Dicke model of 4 + 5 qubits with a diamagnetic term and a direct dipole coupling

Qubits with Pauli matrices X, Y, Z form groups of N = 4 and 5, and Σₛ sums over group s. They couple to an untruncated mode through q = a + a† and yₛ = ΣₛXᵢ/√Nₛ. In units of a's quantum,
H = a†a + 0.125Σ₁Zᵢ + Σ₂Zᵢ + 0.1q² + 0.6qy₁ + 0.2qy₂ + 0.5y₁².
Enclose the ground energy E over all spin sectors, and ⟨q²⟩.

Bounds and percentage ranges are rounded outwards (lower ends down, upper ends up), and product states' energies are rounded up. Gaps and percentage errors come from the printed numbers.

With |A|² = A†A, a†a = |a − a†|²/4 + q²/4 − 1/2, so the commuting coordinates x = (q, y₁, y₂) have the potential xᵀKx/4, with K = [1.4, 1.2, 0.4; 1.2, 2, 0; 0.4, 0, 0]. The qubits' splittings are Δ = 0.25, 2. If each group were an oscillator (Holstein–Primakoff), the squared frequencies would be the eigenvalues of diag(1, 0.25, 2)(K + diag(0, 0.25, 2)), so z³ − 5.9625z² + 7.9575z − 1.53 = 0 and z ≈ 0.231, 1.61, 4.12. The unrounded roots estimate E as (Σ√z − 3.25)/2 − 5.5 ≈ −5.23537. A product state with ⟨X⟩ = 0, 0, and each mode in its best Gaussian state, gives E ≤ −4.908. Ritz's method on 930 permutation-symmetric states about it gives E ≤ −5.236, a gain of C ≈ 0.328.

From below, subtract |A|²/4 for one operator A on each mode and each qubit, as if the ground state were a Gaussian in x.
For a: A = (a − a†) + 1.13q + 0.75y₁ + 0.13y₂. Its commutator leaves (1.13 − 1)/2 = 0.065.
For a qubit of group 1: A = −icY + 0.33(X − y₁/√4) + (0.29q + 1.24y₁ − 0.02y₂)/√4. Its own X has the weight 0.33 + (1.24 − 0.33)/4 = 0.5575, so c = 0.25/0.5575 ≈ 0.44843 makes the commutator supply 0.125Z. In the sum over the group, Σ(X − y/√N)² = N − y² and its cross terms cancel, so the group costs 4(c² + 0.33²)/4 ≤ 0.31.
For a qubit of group 2: A = −icY + 1.43(X − y₂/√5) + (0.18q − 0.06y₁ + 1.41y₂)/√5. Its own X has the weight 1.43 + (1.41 − 1.43)/5 = 1.426, so c = 2/1.426 ≈ 1.4025, and the cost is 5(c² + 1.43²)/4 ≤ 5.015.
Let W's rows be the linear forms in x that end each A. What is left of K is
K + diag(0, 0.33², 1.43²) − WᵀW = [0.0066, 0.0037, 0.0051; 0.0037, 0.0052, 0.0119; 0.0051, 0.0119, 0.0395].
That is positive semidefinite, with the nonzero pivots 0.0066, 0.0031, 0.0094, so E ≥ 0.065 − 0.31 − 5.015 = −5.26.

With more digits, and with parts of W left out:
restriction | lower bound | gap/C | time
no x in the mode's A (adiabatic) | −5.771 | 1.6 | 9 ms
W diagonal | −5.824 | 1.8 | 10 ms
no q in the qubits' A | −5.293 | 0.17 | 10 ms
no y in the mode's A | −5.375 | 0.42 | 9 ms
no restriction | −5.248 | 0.037 | 9 ms
The oscillator estimate is too high by 0.19% to 3.9% of C.

Re-optimized squares give H + 0.05q² ≥ −5.198 and H − 0.05q² ≥ −5.305. Subtracting E ≤ −5.236 and dividing shows 0.76 ≤ ⟨q²⟩ ≤ 1.38 in the ground state, where a's vacuum has 1.

With one thing changed, and C taken afresh in each row:
change | product state's ⟨X⟩ | its energy | oscillator estimate | E | gap/C
mode–qubit couplings × 0.25 | 0, 0 | −4.908 | −5.162 | [−5.183, −5.168] | 0.058
× 0.5 | 0, 0 | −4.908 | −5.175 | [−5.193, −5.179] | 0.052
× 0.75 | 0, 0 | −4.908 | −5.198 | [−5.213, −5.200] | 0.045
× 1.5 | 0.975, 0.357 | −5.605 | unstable | [−5.717, −5.665] | 0.87
× 2 | 0.997, 0.599 | −8.085 | unstable | [−8.138, −8.112] | 0.96
each N × 4 | 0, 0 | −21.4083 | −21.7354 | [−21.7380, −21.7354] | 0.0079
each N × 20 | 0, 0 | −109.40839 | −109.73537 | [−109.73587, −109.73536] | 0.0016